Testing seven moments of three qubits

X, Y, Z are Pauli matrices. Does any state have these means?
  (a) ⟨X₁X₂⟩ = −0.3, ⟨X₁X₃⟩ = 0.3, ⟨X₂X₃⟩ = 0, ⟨Y₂Y₃⟩ = 0.4, ⟨Z₂Z₃⟩ = −0.4, ⟨Y₁Y₂Z₃⟩ = −0.3, ⟨Z₁X₂X₃⟩ = 0.4
  (b) ⟨X₁X₂⟩ = 0.4, ⟨X₁X₃⟩ = 0.8, ⟨X₂X₃⟩ = 0.4, ⟨Y₂Y₃⟩ = 0.4, ⟨Z₂Z₃⟩ = −0.2, ⟨Y₁Y₂Z₃⟩ = 0, ⟨Z₁X₂X₃⟩ = −0.2
  (c) ⟨X₁X₂⟩ = 0.1, ⟨X₁X₃⟩ = −0.6, ⟨X₂X₃⟩ = 0.4, ⟨Y₂Y₃⟩ = −0.2, ⟨Z₂Z₃⟩ = 0.3, ⟨Y₁Y₂Z₃⟩ = 0, ⟨Z₁X₂X₃⟩ = 0.8
  (d) ⟨X₁X₂⟩ = −0.1, ⟨X₁X₃⟩ = 0, ⟨X₂X₃⟩ = −0.8, ⟨Y₂Y₃⟩ = 0.3, ⟨Z₂Z₃⟩ = −0.2, ⟨Y₁Y₂Z₃⟩ = 0.9, ⟨Z₁X₂X₃⟩ = 0

(a) For A = x₁ + x₂·X₁X₂ + x₃·iY₁X₃ + x₄·X₂X₃ + x₅·Y₂Y₃ with real x, every state has ⟨A†A⟩ = xᵀMx ≥ 0. Here Mᵢⱼ is the real part of ⟨Oᵢ†Oⱼ⟩, for the operators O in A:
  M₁₁ = 1; M₁₂ = ⟨X₁X₂⟩; M₁₃ = 0; M₁₄ = ⟨X₂X₃⟩; M₁₅ = ⟨Y₂Y₃⟩
  M₂₂ = 1; M₂₃ = −⟨Z₁X₂X₃⟩; M₂₄ = ⟨X₁X₃⟩; M₂₅ = 0
  M₃₃ = 1; M₃₄ = 0; M₃₅ = ⟨Y₁Y₂Z₃⟩
  M₄₄ = 1; M₄₅ = −⟨Z₂Z₃⟩
  M₅₅ = 1
With the given numbers, M = [[1, −0.3, 0, 0, 0.4], [−0.3, 1, −0.4, 0.3, 0], [0, −0.4, 1, 0, −0.3], [0, 0.3, 0, 1, 0.4], [0.4, 0, −0.3, 0.4, 1]]. No principal 2 × 2 minor is negative. Completing squares,
  10xᵀMx = (1/10)(10x₁ − 3x₂ + 4x₅)² + (1/10)(−4x₂ + 10x₃ − 3x₅)² + (3/10)(5x₂ + 2x₄)² + (4/55)(11x₄ + 5x₅)² + (125/22)x₅².

No square has a negative coefficient, which proves nothing by itself. But the means are those of |↑↑↓⟩ + 2|↑↓↑⟩ + |↑↓↓⟩ − 2|↓↑↑⟩ + 3|↓↓↑⟩ + |↓↓↓⟩ (with Z = 1 on ↑), of squared norm 20.

(b) With the given numbers, M = [[1, 0.4, 0, 0.4, 0.4], [0.4, 1, 0.2, 0.8, 0], [0, 0.2, 1, 0, 0], [0.4, 0.8, 0, 1, 0.2], [0.4, 0, 0, 0.2, 1]]. Completing squares,
  5xᵀMx = (1/5)(x₂ + 5x₃)² + (1/5)(2x₁ + x₄ + 5x₅)² + (2/15)(2x₁ + 5x₂ + 6x₄)² + (1/33)(11x₁ + 2x₂)² + (74/55)x₂².

The means pass, and are those of |↑↑↓⟩ + |↑↓↑⟩ − 2|↑↓↓⟩ + 2|↓↑↑⟩ − |↓↑↓⟩ − 3|↓↓↑⟩, of squared norm 20.

(c) With the given numbers, M = [[1, 0.1, 0, 0.4, −0.2], [0.1, 1, −0.8, −0.6, 0], [0, −0.8, 1, 0, 0], [0.4, −0.6, 0, 1, −0.3], [−0.2, 0, 0, −0.3, 1]]. Completing squares,
  10xᵀMx = (2/5)(−4x₂ + 5x₃)² + (1/10)(−2x₁ − 3x₄ + 10x₅)² + (1/90)(5x₁ + 18x₂ − 30x₄)² + (1/75510)(839x₁ + 456x₄)² − (6131/1678)x₄².

The squared forms are independent, so a negative coefficient makes xᵀMx negative for some x, and no state has these means. For example, A = 1 − 2X₁X₂ − 2iY₁X₃ − 2X₂X₃ demands 13 − 4⟨X₁X₂⟩ − 4⟨X₂X₃⟩ − 8⟨Z₁X₂X₃⟩ + 8⟨X₁X₃⟩ ≥ 0, but 13 − 4·0.1 − 4·0.4 − 8·0.8 + 8·(−0.6) = −0.2.

(d) With the given numbers, M = [[1, −0.1, 0, −0.8, 0.3], [−0.1, 1, 0, 0, 0], [0, 0, 1, 0, 0.9], [−0.8, 0, 0, 1, 0.2], [0.3, 0, 0.9, 0.2, 1]]. Completing squares,
  10xᵀMx = (1/10)(−x₁ + 10x₂)² + (1/10)(10x₃ + 9x₅)² + (2/5)(−4x₁ + 5x₄ + x₅)² + (1/150)(46x₁ + 15x₅)² − (1591/150)x₁².

No state has these means: A = 1 + iY₁X₃ + X₂X₃ − Y₂Y₃ demands 4 + 2⟨X₂X₃⟩ − 2⟨Y₂Y₃⟩ − 2⟨Y₁Y₂Z₃⟩ + 2⟨Z₂Z₃⟩ ≥ 0, but 4 + 2·(−0.8) − 2·0.3 − 2·0.9 + 2·(−0.2) = −0.4.